Quantum bond vibrations in a C₁₄H₈²⁻ skeleton with one four-membered ring, two five-membered rings and one seven-membered ring

In a Su–Schrieffer–Heeger model without Coulomb terms, 16 π electrons in all, each of spin ½, move on 14 carbon atoms, bonded along 1–2–3–4–5–1, 2–11–10–3, 4–6–7–8–9–10, 8–14–13–12–9. The one-electron matrix h has −t on each of the 17 bonds, and each t is the coordinate of its own untruncated oscillator, with the potential (t − 1)²/κ and the quantum ω. In units of an unstrained bond's hopping, κ = 0.8 and ω = 0.1. Enclose the ground energy E, counted from the free oscillators' zero-point energy.

Bounds are rounded outwards (lower ones down, upper ones up), and both terms of a bond's energy are rounded so as to lower it. The tables' gaps come from the printed numbers.

At t = 1, det(x + h) = x¹⁴ − 17x¹² + 108x¹⁰ − 4x⁹ − 322x⁸ + 34x⁷ + 462x⁶ − 86x⁵ − 290x⁴ + 68x³ + 64x² − 16x − 1. The occupied Hückel levels are −2.576, −2.115, −1.673, −1.207, −0.928, −0.660, −0.336, 0.052, which before rounding give −18.890. A Lewis structure that doubles 1–5, 2–11, 3–4, 6–7, 8–14, 9–10, at t = 1.8, gives E ≤ −6·2.8 = −16.8.

At any geometry the electrons' energy is at least −tr|X| + 2μ, with X = h − μ, and tr|X| ≤ tr(A + XA⁻¹X)/2 for every matrix A > 0. That is quadratic in the t's, so H lies above a set of softened harmonic oscillators. For μ = 0 and a diagonal A, each atom adds −A/2. A bond gains −ct², with c the mean of 1/A on its two atoms, and its ground energy is −c/(1 − κc) + (ω/2)(√(1 − κc) − 1).
A = 2.4, as in McClelland's bound, gives E ≥ −14·1.2 − 17(0.625 + 0.0092) = −27.5814. Better, take A = 2.2 on the eight atoms with two bonds and 2.6 on the six atoms with three bonds:
four bonds of type 2–2: c = 5/11, 1 − κc = 7/11, energy −0.7143 − 0.0102
eight bonds of type 2–3: c = 60/143, 1 − κc = 95/143, energy −0.6316 − 0.0093
five bonds of type 3–3: c = 5/13, 1 − κc = 9/13, energy −0.5556 − 0.0084
So E ≥ −(8·2.2 + 6·2.6)/2 − 4·0.7245 − 8·0.6409 − 5·0.564 = −27.4452.

From above, relaxing the bonds to t = 1 + κp, with p the bond order, moves the levels to −3.64, −3.10, −2.44, −1.85, −1.26, −0.98, −0.52, −0.21, at an elastic cost of 4.575. From the unrounded levels, that determinant gives E ≤ −23.383, and mixing in states with one phonon and one electron–hole pair gives E ≤ −23.446 (40 ms). The unrounded levels' HOMO–LUMO gap goes from 0.609 to 1.375. The tables give upper minus lower bound relative to the upper bound's gain over Hückel, here 4.556. The choice A = |X|, with μ at the Fermi level, makes the inequality exact at one geometry. At the relaxed one its diagonal is 2.02, 2.19, 2.08, 2.31, 1.96, 1.95, 1.96, 2.28, 2.28, 2.14, 1.73, 1.98, 2.05, 1.98. The first two rows are worked above, and each later bound is a separate certificate with a full matrix A.
A | E ≥ | gap
a number | −27.5814 | 91%
by number of bonds | −27.4452 | 88%
|X| with every t ≈ 1.44 | no bound: the oscillators are unstable | undefined
|X| at the relaxed geometry | −23.659 | 4.7%
optimized (0.1 s) | −23.654 | 4.6%

At the relaxed geometry the comparison potential touches the true one and is convex, so for classical nuclei that geometry is the global minimum (to 10⁻⁶ in energy). The optimized A leaves frequencies of 0.36 to 0.84 times ω. Against the determinant it loses 0.271, 1.7% of that in the potential's minimum and 98.3% in zero-point energy, while the phonon admixture gains 0.063. Uncertified:
bonds | Hückel p | relaxed t | mean t in the lower bound
1–2 | 0.63 | 1.50 | 1.49
1–5 | 0.66 | 1.54 | 1.54
2–3 | 0.55 | 1.48 | 1.46
2–11 | 0.30 | 1.18 | 1.20
3–4 | 0.55 | 1.48 | 1.47
3–10 | 0.26 | 1.13 | 1.15
4–5 | 0.56 | 1.45 | 1.45
4–6 | 0.50 | 1.33 | 1.34
6–7 | 0.75 | 1.66 | 1.65
7–8 | 0.52 | 1.34 | 1.35
8–9 | 0.48 | 1.42 | 1.41
8–14 | 0.58 | 1.48 | 1.48
9–10 | 0.50 | 1.34 | 1.34
9–12 | 0.59 | 1.48 | 1.48
10–11 | 0.71 | 1.66 | 1.62
12–13 | 0.65 | 1.52 | 1.52
13–14 | 0.66 | 1.52 | 1.52

one change | range of relaxed t | E ≥, relaxed A | E ≥, optimized A | E ≤ | gap
ω = 0.03 | as above | −23.466 | −23.466 | −23.402 | 1.4%
ω = 0.3 | as above | −24.210 | −24.169 | −23.554 | 13%
ω = 0.5 | as above | −24.761 | −24.656 | −23.647 | 21%
ω = 1 | as above | −26.138 | −25.782 | −23.831 | 39%
κ = 0.1 | 1.02 to 1.08 | −19.489 | −19.489 | −19.454 | 6.2%
κ = 0.2 | 1.05 to 1.15 | −20.086 | −20.085 | −20.019 | 5.8%
κ = 0.3 | 1.07 to 1.23 | −20.682 | −20.680 | −20.586 | 5.5%
κ = 1.2 | 1.15 to 2.04 | unstable | −26.046 | −25.767 | 4.1%
κ = 1.5 | 1.16 to 2.34 | unstable | −27.857 | −27.526 | 3.8%